Raising a lower bound a few operators at a time: 6 electrons in 5 orbitals of fulminic acid with its N–C–H angle at 115°

Fulminic acid (CHNO, SMILES C#[N+][O-]), with its N–C–H angle set to 115°. It lies in the xy plane. Bond lengths in Å: C–N 1.15; N–O 1.18. We keep 6 electrons in 5 localized RHF/6-31G orbitals, and freeze the other 16. Filled in the mean field: 1 = sp(C) − p(N), 2 = πz(C–N), 3 = pz(O). Empty: 4 = π*(C–N–O), 5 = πz*(C–N).

Let a_p and b_p remove an up and a down electron from orbital p, and E_pq = a_p†a_q + b_p†b_q. Then H = Σ h_pq E_pq + ½ Σ (pq|rs) (E_pq E_rs − δ_qr E_ps) is defined by these rounded integrals, with h_pq = h_qp and (pq|rs) = (qp|rs) = (rs|pq). Any others are set to zero. That can drop small repulsion integrals. With that and the rounding, this H is only a model of the active space. Energies are in millihartree.
h11 = −2466, h22 = −2702, h33 = −2433, h44 = −2361, h55 = −2187, h14 = −190, h23 = −167, h25 = 193, h35 = 33
(11|11) = 526, (11|22) = 451, (11|33) = 266, (11|44) = 464, (11|55) = 468, (22|22) = 561, (22|33) = 330, (22|44) = 487, (22|55) = 517, (33|33) = 721, (33|44) = 411, (33|55) = 345, (44|44) = 540, (44|55) = 475, (55|55) = 525
(12|12) = 23, (13|13) = 3, (14|14) = 126, (15|15) = 35, (23|23) = 14, (24|24) = 16, (25|25) = 147, (34|34) = 9, (35|35) = 63, (45|45) = 19
(11|14) = −56, (11|23) = −15, (11|25) = 26, (11|35) = −58, (22|14) = 47, (22|23) = 12, (22|25) = −78, (22|35) = −51, (33|14) = 78, (33|23) = 35, (33|25) = −71, (33|35) = 135, (44|14) = 50, (44|23) = 15, (44|25) = −68, (44|35) = −8, (55|14) = 4, (55|23) = −4, (55|25) = −15, (55|35) = −47
(12|13) = −5, (12|15) = 13, (12|24) = 2, (12|34) = 4, (12|45) = −17, (13|15) = −10, (13|24) = 4, (13|45) = 4, (14|23) = 29, (14|25) = −99, (14|35) = 27, (15|24) = −14, (15|34) = 4, (15|45) = −8, (23|25) = −41, (23|35) = 12, (24|45) = −5, (25|35) = −22

E₀ is the lowest energy of this finite-basis H for N↑ = 3 up and N↓ = 3 down electrons. Write u_p = a_p†a_p and d_p = b_p†b_p for the occupations. ⟨H⟩ is linear in the moments, the expectation values of normal-ordered products, which make up the reduced density matrices (RDMs). As H is real, we can take the state to be real, so that a product and its adjoint have the same moment. We also average every state over exchanging up and down, so that ⟨d1⟩ = ⟨u1⟩ and so on. Minimizing ⟨H⟩ over all values of the moments that meet a chosen set of necessary conditions is a semidefinite program, and gives a lower bound (the variational 2-RDM method, or bootstrap).

The N-representability conditions that we impose are:
- Sum rules: ⟨(N↑ − 3)X⟩ = ⟨(N↓ − 3)X⟩ = 0, where X is 1, a_p†a_q or b_p†b_q.
- Box bounds: a product of occupations has a moment between 0 and 1, and any other moment is within ±0.5.
- ⟨A†A⟩ ≥ 0 for each single operator A that is a product of one or two creators or annihilators.
- The square O†O has ⟨O†O⟩ ≥ 0 for every real combination O of the operators in a chosen basis, so that their moment matrix ⟨A†B⟩ is positive semidefinite. It has a block for each way of changing N↑ and N↓, up to exchanging them: a†a (with b†b and 1), a†b, aa, ba, a†a†, a†b†, a and a†. Complete blocks give the P (pair), Q (hole pair) and G (particle–hole) conditions.

This H is small enough to diagonalize, so we do that first. To make a trial state, we take the main kets of the exact lowest state, and optimize and round their amplitudes. This trial state, which we don't normalize, gives an upper bound. In its kets, pq creates the singlet pair a_p†b_q† + a_q†b_p†, and pp creates a_p†b_p†.
ψ = 100|11 22 33⟩ − 13|11 33 55⟩ − 12|22 33 44⟩ + 8|14 25 33⟩ − 5|11 22 55⟩ + 5|14 22 33⟩ − 4|11 23 55⟩ − 4|22 33 55⟩ + 3|11 25 33⟩ − 3|14 22 35⟩ + 3|15 24 33⟩ + 3|33 44 55⟩ − 2|11 22 35⟩ − 2|11 33 44⟩ − |15 22 34⟩ + |22 35 44⟩ + |23 44 55⟩ − |25 33 44⟩
Its energy is U ≈ −9355.331, and its correlation energy, counted from its first ket, is 69. The orbitals hold 1.94, 1.94, 1.99, 0.06 and 0.07 electrons. By the gap we mean U minus the lower bound, and by a gain or loss a rise or fall of the lower bound. We also solve with complete blocks beforehand, and use that bound and E₀ to judge our progress and decide when to stop.

We start with these operators in the basis:
Complete blocks: a†a, a†b
The bound is then −9373.54.

At each step we look for single operators or small groups that would rule out the current minimizer, and shortlist them, mainly by cheap estimates that use ψ. We try each candidate by solving again, and keep the one that raises the bound most per operator. Those that we show or work through are picked afterwards: the winner, and a sample that favours large gains and violations. Choices are made before rounding, and ties or very near ties are broken arbitrarily. Gains, losses and computed bounds follow from the rounded gaps, so a very small gain or loss shows as zero. Moments, matrix entries, weights and other diagnostics are each rounded from unrounded values, so they can disagree in the last digits, or show as zero when small. Numbers are computed in floating point unless they are called proved. Proved bounds are rounded outwards, and the windows between them come from the printed numbers, as do percentages. By the minimizer we mean the optimal moments, taken near their analytic centre if they aren't unique.

If a square averages to −v at the minimizer, forcing it up to zero should raise the bound by about kv²/2, where k is its stiffness. A new operator often gains more than that, since it allows other squares too. One extra solve gives the stiffness of every square: 1/k = gᵀ(∇²Φ)⁻¹g, where g is the gradient of that average with respect to the independent moments, and Φ = −μ Σ log det is the interior-point solver's barrier, summed over the blocks and scalar inequalities, at the central path's point with μ = gap/200.

Step 1. The gap is 18.21. We try 12 candidates, and show 8.
The off-diagonal moments that lower the minimizer's energy most, relative to ψ, are ⟨d3a3†a5⟩ = −0.045 (−0.021 in ψ; coefficient 540 in ⟨H⟩, counting every term with this moment), ⟨a2†b2†b5a5⟩ = −0.17 (−0.12 in ψ; coefficient 294 in ⟨H⟩) and ⟨a1†b1†b4a4⟩ = −0.17 (−0.12 in ψ; coefficient 252 in ⟨H⟩).
add | lowest eigenvector of the enlarged matrix | eigenvalue −v | eigenvector's square in ψ | k | kv²/2 | gain
b1a1, b2a2, b4a4, b5a5 | 0.7 b4a4 + 0.6 b5a5 + 0.2 b1a1 + 0.2 b2a2 | −0.033 | 0.018 | 2900 | 1.6 | 1.67
a2†a5†, a3†a5† | 0.8 a2†a5† + 0.6 a3†a5† | −0.0032 | 0.00046 | 53000 | 0.27 | 0.46
a2†b2†, a3†b3†, a4†b4†, a5†b5† | 0.7 a3†b3† + 0.7 a2†b2† + 0.2 a5†b5† + 0.1 a4†b4† | −0.056 | 0.023 | 2800 | 4.4 | 7.27
a2†b2†, a3†b3†, a5†b5† | 0.7 a3†b3† + 0.6 a2†b2† + 0.2 a5†b5† | −0.034 | 0.0066 | 5200 | 3.0 | 4.99
a3†b3†, a3†b5† | 0.8 a3†b3† + 0.6 a3†b5† | −0.0051 | 0.0012 | 65000 | 0.85 | 1.51
a3†b3†, a4†b4† | a3†b3† + 0.1 a4†b4† | −0.012 | 0.014 | 14000 | 1.0 | 1.01
a3†b3†, a4†b4†, a5†b5† | a3†b3† + 0.1 a5†b5† + 0.1 a4†b4† | −0.027 | 0.016 | 9500 | 3.5 | 5.00
a3†b3†, a5†b5† | a3†b3† + 0.1 a5†b5† | −0.015 | 0.0058 | 33000 | 3.7 | 3.17
We keep a2†b2†, a3†b3†, a4†b4† and a5†b5†.

The dual solution is a certificate: it writes ⟨H⟩ as the bound plus nonnegative terms, such as weighted squares. A term's slack is its value in ψ, so the slacks add up to the gap and show where the bound, or ψ, falls short. In a tight certificate, an operator's square can therefore have a large weight only if the operator nearly annihilates ψ. A certificate's split into squares isn't unique, so squares that we quote in different places can come from different splits.

Step 2. The gap is 10.94. We try 14 candidates, and show 9.
Slack in each block or other part of the certificate, leaving out any that rounds to zero: single operators 0.6, a†a 7.1, a†b 2.4, a†b† 0.8.
(a) The minimizer has ⟨d3a3†a5⟩ = −0.034 (−0.021 in ψ; coefficient 540 in ⟨H⟩) and ⟨u3d3⟩ = 0.972 (0.991 in ψ). For A = a3†b5† and B = a3†b3†,
⟨A†A⟩ = 1 − ⟨u3⟩ − ⟨u5⟩ + ⟨u3d5⟩ = 0.003
⟨A†B⟩ = −⟨a3†a5⟩ + ⟨d3a3†a5⟩ = −0.0098, ⟨B†B⟩ = 1 − 2⟨u3⟩ + ⟨u3d3⟩ = 0.005
So O = A + 0.9B has ⟨O†O⟩ = −0.011, against 0.0019 in ψ.
Adding a3†b5† would give the enlarged matrix the lowest eigenvalue −0.0065, whose eigenvector's square has stiffness 67000, which suggests a gain of 1.4. It gains 1.65.
(b) The minimizer has ⟨a1†b1†b5a5⟩ = −0.10 (−0.04 in ψ; coefficient 70 in ⟨H⟩) and ⟨a1†b1†b4a4⟩ = −0.15 (−0.12 in ψ; coefficient 252 in ⟨H⟩). For A = a1†b1†, B = a2†b2†, C = a4†b4† and D = a5†b5†,
⟨A†A⟩ = 1 − 2⟨u1⟩ + ⟨u1d1⟩ = 0.025
⟨A†B⟩ = ⟨a1†b1†b2a2⟩ = 0.010, ⟨B†B⟩ = 1 − 2⟨u2⟩ + ⟨u2d2⟩ = 0.027
⟨A†C⟩ = ⟨a1†b1†b4a4⟩ = −0.155, ⟨B†C⟩ = ⟨a2†b2†b4a4⟩ = −0.052, ⟨C†C⟩ = 1 − 2⟨u4⟩ + ⟨u4d4⟩ = 0.94
⟨A†D⟩ = ⟨a1†b1†b5a5⟩ = −0.103, ⟨B†D⟩ = ⟨a2†b2†b5a5⟩ = −0.151, ⟨C†D⟩ = ⟨a4†b4†b5a5⟩ = 0.01, ⟨D†D⟩ = 1 − 2⟨u5⟩ + ⟨u5d5⟩ = 0.94
So O = A + 0.7B + 0.2C + 0.2D has ⟨O†O⟩ = −0.032, against 0.0090 in ψ.
Adding a1†b1† would give eigenvalue −0.023 and stiffness 3900, so we expect 1.0. It gains 1.40.
(c) The minimizer has ⟨d3a3†a5⟩ = −0.034 (−0.021 in ψ; coefficient 540 in ⟨H⟩) and ⟨u3d3⟩ = 0.972 (0.991 in ψ). For A = a5†b3† and B = a3†b3†,
⟨A†A⟩ = 1 − ⟨u3⟩ − ⟨u5⟩ + ⟨u3d5⟩ = 0.003
⟨A†B⟩ = −⟨a3†a5⟩ + ⟨d3a3†a5⟩ = −0.0098, ⟨B†B⟩ = 1 − 2⟨u3⟩ + ⟨u3d3⟩ = 0.005
So O = A + 0.9B has ⟨O†O⟩ = −0.011, against 0.0019 in ψ.
Adding a5†b3† would give eigenvalue −0.0065 and stiffness 67000, so we expect 1.4. It gains 1.65.
Gains from other candidates: a1†a4†, a2†a5† and a3†a5† → 0.32; a2†a4† and a3†a4† → 0.07; a2†a5† and a3†a5† → 0.27; a2†b3† → 0.05; a3†b2† → 0.05; a5†b2† → 0.81.
We keep a3†b5†, which puts a pair into pz(O) and πz*(C–N). Since a3†b5† puts an electron into the nearly full pz(O), it nearly annihilates ψ, and its square averages to only 0.0017 there. The new certificate has a3†b5† in the square of a3†b3† + 0.41 a3†b5† + 0.07 a5†b5† + 0.05 a2†b2† + …, with weight 505, and its cross terms with a3†b5† supply 412 of the coefficient 540 of ⟨d3a3†a5⟩ in ⟨H⟩.

Step 3. The gap is 9.29. We try 13 candidates.
Off the diagonal, the energy is lowered most by ⟨a1†b1†b4a4⟩ = −0.151 (−0.117 in ψ; coefficient 252 in ⟨H⟩), ⟨a2†b2†b5a5⟩ = −0.148 (−0.125 in ψ; coefficient 294 in ⟨H⟩) and ⟨d3a3†a5⟩ = −0.031 (−0.021 in ψ; coefficient 540 in ⟨H⟩).
As a check, we then solve for each operator not yet in block a†b†, with these gains: a1†b1† → 1.77; a1†b2† → 0.00; a1†b3† → 0.00; a1†b4† → 0.01; a1†b5† → 0.00; a2†b1† → 0.00; a2†b3† → 0.10; a2†b4† → 0.00; a2†b5† → 0.04; a3†b1† → 0.00; a3†b2† → 0.09; a3†b4† → 0.00; a4†b1† → 0.01; a4†b2† → 0.00; a4†b3† → 0.00; a4†b5† → 0.00; a5†b1† → 0.00; a5†b2† → 0.04; a5†b3† → 0.08; a5†b4† → 0.00.
The best of these is also the best of our candidates. We keep a1†b1†, which puts a pair into sp(C) − p(N). To see why a1†b1† and a4†b4† go together, note that a1†b1†|22 33 44⟩ = a4†b4†|11 22 33⟩. These kets have amplitudes −12 and 100 in ψ, so they cancel in a1†b1† + 0.12 a4†b4†. Its square averages to 0.0020 in ψ, against 0.016 for a1†b1† alone. The new certificate has a1†b1† in the square of a1†b1† + 0.43 a2†b2† + 0.34 a3†b3† + 0.17 a4†b4† + …, with weight 115, and its cross terms with a1†b1† supply 38 of the coefficient 252 of ⟨a1†b1†b4a4⟩ in ⟨H⟩.

Step 4. The gap is 7.52. We try 23 candidates, and show 11.
Terms with most slack, taking at most one from each block: the square of a2†a5 + b2†b5 − 0.95 a1†a4 − 1.46 + … with weight 154 has 1.9; the square of a3†b3† + 0.39 a3†b5† + 0.39 a1†b1† + 0.31 a2†b2† + … with weight 353 has 0.7.
(a) The minimizer has ⟨a3†a5⟩ = −0.029 (−0.020 in ψ; coefficient 132 in ⟨H⟩) and ⟨a1†b4†b5a2⟩ = 0.010 (0.004 in ψ; coefficient −68 in ⟨H⟩). For A = a2†b5†, B = a1†b4†, C = a3†b3† and D = a2†b3†,
⟨A†A⟩ = 1 − ⟨u2⟩ − ⟨u5⟩ + ⟨u2d5⟩ = 0.0080
⟨A†B⟩ = ⟨a1†b4†b5a2⟩ = 0.0095, ⟨B†B⟩ = 1 − ⟨u1⟩ − ⟨u4⟩ + ⟨u1d4⟩ = 0.012
⟨A†C⟩ = ⟨a2†b5†b3a3⟩ = 0.0046, ⟨B†C⟩ = ⟨a1†b4†b3a3⟩ = −0.0012, ⟨C†C⟩ = 1 − 2⟨u3⟩ + ⟨u3d3⟩ = 0.006
⟨A†D⟩ = −⟨a3†a5⟩ + ⟨d2a3†a5⟩ = −0.0003, ⟨B†D⟩ = ⟨a1†b4†b3a2⟩ = −0.0040, ⟨C†D⟩ = −⟨a2†a3⟩ + ⟨d3a2†a3⟩ = −0.0034, ⟨D†D⟩ = 1 − ⟨u2⟩ − ⟨u3⟩ + ⟨u2d3⟩ = 0.004
So O = A − 0.9B − 0.8C − 0.7D has ⟨O†O⟩ = −0.011, against 0.012 in ψ.
Adding a1†b4†, a2†b3† and a2†b5† would give eigenvalue −0.0058 and stiffness 8300, so we expect 0.14. They gain 0.40, and separately they gain 0.09, 0.13 and 0.02.
(b) The minimizer has ⟨u4⟩ = 0.038 (0.028 in ψ) and ⟨u5⟩ = 0.042 (0.035 in ψ). For A = a1†a4† and B = a3†a5†,
⟨A†A⟩ = 1 − ⟨u1⟩ − ⟨u4⟩ + ⟨u1u4⟩ = 0.0001
⟨A†B⟩ = ⟨a1†a4†a5a3⟩ = −0.00085, ⟨B†B⟩ = 1 − ⟨u3⟩ − ⟨u5⟩ + ⟨u3u5⟩ = 0.0004
So O = A + 0.8B has ⟨O†O⟩ = −0.0010, against 0.0019 in ψ.
Adding a1†a4† and a3†a5† would give eigenvalue −0.00062 and stiffness 46000, so we expect 0.01. They gain 0.02.
(c) The minimizer has ⟨u4⟩ = 0.038 (0.028 in ψ) and ⟨u5⟩ = 0.042 (0.035 in ψ). For A = a1†a4† and B = a2†a5†,
⟨A†A⟩ = 1 − ⟨u1⟩ − ⟨u4⟩ + ⟨u1u4⟩ = 0.0001
⟨A†B⟩ = ⟨a1†a4†a5a2⟩ = 0.0026, ⟨B†B⟩ = 1 − ⟨u2⟩ − ⟨u5⟩ + ⟨u2u5⟩ = 0.0002
So O = A − B has ⟨O†O⟩ = −0.0049, against 0.00028 in ψ.
Adding a1†a4† and a2†a5† would give eigenvalue −0.0024 and stiffness 57000, so we expect 0.16. They gain 0.26.
Gains from other candidates: a2†a4† and a3†a4† → 0.01; a2†a5† and a3†a5† → 0.06; a1†b4† → 0.09; a1†b4† and a2†b5† → 0.23; a2†b1†, a4†b5† and a5†b4† → 0.02; a2†b3† → 0.13; a3†b2†, a4†b1† and a5†b2† → 0.39; a4†b1† and a5†b2† → 0.20.
We keep a1†b4†, a2†b3† and a2†b5†. Since a1†b4† puts an electron into the nearly full sp(C) − p(N), it nearly annihilates ψ, and its square averages to only 0.013 there. The new certificate has a1†b4† in the square of a1†b1† + 0.54 a2†b5† − 0.48 a1†b4† − 0.23 a2†b3† + …, with weight 72, and its cross terms with a1†b4† supply −70 of the coefficient −224 of ⟨d1a1†a4⟩ in ⟨H⟩.

Step 5. The gap is 7.12. We try 21 candidates, and show 6.
Gains from some candidates: b1a1, b2a2 and b4a4 → 0.01; a1†a4† and a2†a5† → 0.20; a1†a4† and a3†a5† → 0.02; a3†b2† → 0.04; a3†b2† and a4†b1† → 0.08; a4†b1† and a5†b2† → 0.08.
A larger group can help where its members can't. So when progress is slow, we may also add many of a block's operators at once, and repeatedly drop those that the certificate needs least. Of the groups along the way that are small enough for one step (never over 14) and keep over 15% of the gain that the pruning starts with, we take the one that gains most per operator. Blocks that are hardly violated or lack fewer than four operators are left out. A dash means that the operators added gain too little to be worth pruning, or that pruning left no such group.
block | lowest eigenvalue if complete | missing operators | gain from all | group left by pruning | its gain | per operator
aa | −0.00021 | 10 | 0.00 | – | – | –
ba | −0.014 | 25 | 0.58 | b1a1, b2a2, b3a2, b2a3, b3a3, b4a4, b5a5 | 0.57 | 0.081
a†a† | −0.0023 | 10 | 0.34 | a1†a4†, a2†a5† | 0.20 | 0.10
a†b† | −0.0038 | 16 | 0.36 | a4†b1†, a4†b2†, a4†b3†, a5†b2† | 0.14 | 0.035
We keep a1†a4† and a2†a5†.

Step 6. The gap is 6.92. We try 21 candidates, and show 9.
Off the diagonal, the energy is lowered most by ⟨a1†b1†b4a4⟩ = −0.141 (−0.117 in ψ; coefficient 252 in ⟨H⟩), ⟨d3a3†a5⟩ = −0.032 (−0.021 in ψ; coefficient 540 in ⟨H⟩), ⟨a2†b2†b5a5⟩ = −0.137 (−0.125 in ψ; coefficient 294 in ⟨H⟩) and ⟨a3†b3†b5a5⟩ = −0.069 (−0.047 in ψ; coefficient 126 in ⟨H⟩).
The minimizer has ⟨u1d2⟩ = 0.939 (0.950 in ψ). For A = a1†b2†, B = a4†b5† and C = a5†b4†,
⟨A†A⟩ = 1 − ⟨u1⟩ − ⟨u2⟩ + ⟨u1d2⟩ = 0.00682
⟨A†B⟩ = ⟨a1†b2†b5a4⟩ = 0.0809, ⟨B†B⟩ = 1 − ⟨u4⟩ − ⟨u5⟩ + ⟨u4d5⟩ = 0.94
⟨A†C⟩ = ⟨a1†b2†b4a5⟩ = 0.025, ⟨B†C⟩ = ⟨a4†b5†b4a5⟩ = 0.01, ⟨C†C⟩ = 1 − ⟨u4⟩ − ⟨u5⟩ + ⟨u4d5⟩ = 0.94
So O = A − 0.09B − 0.03C has ⟨O†O⟩ = −0.00073, against 0.00082 in ψ.
Adding a1†b2†, a4†b5† and a5†b4† would give eigenvalue −0.00073 and stiffness 30000, so we expect 0.01. They gain 0.01.
Other candidates:
add | eigenvector | −v | in ψ | k | kv²/2 | gain
b1a1, b4a4 | b4a4 + 0.1 b1a1 | −0.0012 | 0.0014 | 13000 | 0.01 | 0.02
b1a1, b4a4, b5a5 | b4a4 + 0.3 b5a5 + 0.2 b1a1 | −0.0030 | 0.0042 | 10000 | 0.05 | 0.07
a1†a5†, a3†a4†, a4†a5† | 0.9 a3†a4† + 0.4 a1†a5† + 0.04 a4†a5† | −0.00084 | 0.0017 | 57000 | 0.02 | 0.05
a2†a3† | 0.6 a1†a4† − 0.6 a2†a5† − 0.5 a2†a3† | −0.00052 | 0.00015 | 53000 | 0.01 | 0.03
a2†a4†, a3†a4† | 0.9 a3†a4† + 0.4 a2†a4† | −0.00054 | 0.0011 | 64000 | 0.01 | 0.02
a3†b2†, a4†b1† | 0.7 a1†b4† + 0.4 a3†b2† − 0.4 a4†b1† − 0.4 a2†b5† + … | −0.0021 | 0.0018 | 14000 | 0.03 | 0.15
a4†b1† | 0.7 a1†b4† − 0.5 a4†b1† − 0.4 a2†b5† − 0.3 a2†b3† + … | −0.0012 | 0.0021 | 33000 | 0.02 | 0.04
a4†b1†, a5†b2† | 0.5 a5†b2† − 0.5 a4†b1† + 0.5 a1†b4† − 0.4 a2†b5† + … | −0.0037 | 0.00014 | 31000 | 0.21 | 0.24
We keep a4†b1† and a5†b2†.

Step 7. The gap is 6.68. We try 12 candidates, and show 6.
The minimizer has ⟨a1†b1†b4a4⟩ = −0.138 (−0.117 in ψ; coefficient 252 in ⟨H⟩), ⟨u1d1⟩ = 0.95, ⟨u2d2⟩ = 0.96, ⟨u4d4⟩ = 0.0171, ⟨a1†b1†b2a2⟩ = 0.01 and ⟨a2†b2†b4a4⟩ = −0.039. For O = b4a4 + 0.14 b1a1 + 0.04 b2a2,
⟨O†O⟩ = ⟨u4d4⟩ + 0.0196⟨u1d1⟩ + 0.0016⟨u2d2⟩ + 0.28⟨a1†b1†b4a4⟩ + 0.08⟨a2†b2†b4a4⟩ + 0.0112⟨a1†b1†b2a2⟩ = 0.0171 + 0.0186 + 0.0015 − 0.0386 − 0.0031 + 0.0001 = −0.0044, against 0.0012 in ψ.
Adding b1a1, b2a2 and b4a4 would give eigenvalue −0.0042 and stiffness 14000, so we expect 0.12. They gain 0.13.
Other candidates:
add | eigenvector | −v | in ψ | k | kv²/2 | gain
b1a1, b2a2, b4a4, b5a5 | 0.7 b4a4 + 0.6 b5a5 + 0.1 b1a1 + 0.1 b2a2 | −0.015 | 0.0036 | 6100 | 0.69 | 0.81
b1a1, b4a4, b5a5 | 0.9 b4a4 + 0.3 b5a5 + 0.2 b1a1 | −0.0056 | 0.0050 | 12000 | 0.19 | 0.24
a2†a3† | 0.6 a1†a4† − 0.6 a2†a3† − 0.5 a2†a5† | −0.0010 | 0.00018 | 43000 | 0.02 | 0.06
a1†b2†, a1†b5†, a4†b3† | 0.8 a4†b3† − 0.5 a1†b2† − 0.4 a1†b5† | −0.00090 | 0.0024 | 56000 | 0.02 | 0.04
a1†b2†, a2†b1†, a4†b5†, a5†b4† | 0.7 a1†b2† + 0.7 a2†b1† − 0.08 a4†b5† − 0.08 a5†b4† | −0.0013 | 0.00056 | 15000 | 0.01 | 0.02
We keep b1a1, b2a2, b4a4 and b5a5. Note that b5a5|11 33 55⟩ = b2a2|11 22 33⟩. These kets have amplitudes −13 and 100 in ψ, so they cancel in b5a5 + 0.13 b2a2. Its square averages to 0.0074 in ψ, against 0.024 for b5a5 alone. The new certificate has b2a2 in the square of b4a4 + 0.71 b5a5 + 0.17 b1a1 + 0.11 b2a2, with weight 65, and its cross terms with b2a2 supply 14 of the coefficient 32 of ⟨a2†b2†b4a4⟩ in ⟨H⟩.

At step 4 we also tried adding many operators at once and pruning them, but got no better small group. With 17 operators added, the bound is −9361.20 and the gap is 5.87. We stop here, because little is left to gain in this way.

To judge what completing one block would gain, we can add up kv²/2 over the negative eigenvectors that it would have at the last minimizer:
block | lowest eigenvalue | Σ kv²/2 | gain
aa | 0.0017 | 0 | 0.00
ba | −0.0055 | 0.44 | 0.44
a†a† | −0.0012 | 0.07 | 0.16
a†b† | −0.0043 | 0.19 | 0.31
Completing every block, which gives all of P, Q and G, would leave a gap of 5.09. Adding the T1 and T2 conditions as well, ⟨O†O + OO†⟩ ≥ 0 for every cubic O, would leave 1.203.

To see which of the first 6 choices still matter, we take each out of the final basis in turn:
operators | gain when added | loss if removed now
a2†b2†, a3†b3†, a4†b4†, a5†b5† | 7.27 | 9.81
a3†b5† | 1.65 | 0.57
a1†b1† | 1.77 | 2.32
a1†b4†, a2†b3†, a2†b5† | 0.40 | 0.88
a1†a4†, a2†a5† | 0.20 | 0.86
a4†b1†, a5†b2† | 0.24 | 0.61

Call an orbital full if it holds over 1.5 electrons in ψ, empty if under 0.5, and otherwise half-full. This is what the bound loses when a whole class of operators is taken out of the basis, leaving aside the constant and any linear operators:
takes electrons from | puts them into | operators | loss
full | full | 27 | 945
empty | full | 18 | 730
full | empty | 18 | 504
empty | empty | 12 | 141.1
full, full | – | 2 | 0.81
empty, empty | – | 2 | 0.81
– | empty, full | 7 | 3.43
– | full, full | 4 | 9.88
– | empty, empty | 2 | 8.33

A cheaper search takes the candidate with the highest score per operator at each step, without trying the others. Let −v be the lowest eigenvalue that the candidate's block would have at the minimizer, and s the average in ψ of that eigenvector's square. From the same start, each score picks up to 13 operators, and stops sooner if it finds no candidate that fits. These are its picks, and the gap after each:
By the violation v: a2†b2†, a3†b3†, a4†b4† and a5†b5† → 10.94; a1†b1† → 9.54; a3†b5† → 7.52; a4†b1† and a5†b2† → 7.32; b1a1, b2a2, b4a4 and b5a5 → 7.09; a2†b3† → 6.83.
By the relative violation v/(v + s): a1†a4† and a2†a5† → 18.16; a3†a5† → 17.71; a2†b2† and a5†b5† → 16.85; a3†b3† → 12.90; a3†b5† → 11.42; a4†b4† → 9.21; a1†b1† → 7.21; a2†a3† → 7.17; a1†b4† → 7.10; a2†b3† → 6.96; a2†b5† → 6.89.
By their product v²/(v + s): a2†b2†, a3†b3†, a4†b4† and a5†b5† → 10.94; a1†b1† → 9.54; a3†b5† → 7.52; a1†b4† and a2†b5† → 7.29; b1a1, b2a2, b4a4 and b5a5 → 7.04; a3†b2† → 6.84.
By the estimate kv²/2, capped at gap × v/(v + s): a3†b3† and a5†b5† → 15.04; a3†b5† → 12.80; a1†b1† and a4†b4† → 8.91; a2†b2† → 7.52; a1†a4† and a2†a5† → 7.26; a4†b1† and a5†b2† → 7.13; a2†b3† → 6.86; a1†b4† and a2†b5† → 6.68.
The search above left 6.68 after 13 operators.

The sum-of-squares certificate for the conditions that we chose, rounded to rational numbers and verified in exact arithmetic, proves E₀ ≥ −9361.21. These are some of its main squares:
weight | operator | slack
484 | a3†b3† + 0.33 a3†b5† + 0.28 a2†b3† + 0.24 a2†b2† + … | 0.6
273 | a2†a5 + 0.77 b2†b5 − 0.49 a1†a4 − 0.81 + … | 1.3
185 | b1†b4 + 0.76 a1†a4 − 0.33 u1 + 0.84 + … | 0.7
107 | a1†b1† + 0.42 a2†b2† − 0.26 a3†b5† − 0.23 a2†b3† + … | 0.1
96 | a3†a5 − 0.71 d2 − 0.66 d5 + 1.97 + … | 0.6
92 | b2†b5 + 0.55 a1†a4 − 0.45 u2 + 0.31 b3†b5 + … | 0.1
The operator a2†b3† + 0.4 a2†b2† puts an electron into the combination of orbitals φ3 + 0.4φ2 (where φ_p is orbital p), which already holds 1.00 down electrons. So its square averages to only 0.00020 in ψ, against 0.0016 for a2†b3† alone.

With the trial state, we have proved −9361.21 ≤ E₀ ≤ −9355.33, a window of 5.88, or 8.5% of ψ's correlation energy. Our earlier diagonalization gave E₀ ≈ −9356.08, so the lower bound is off by 5.13 and the upper by 0.75.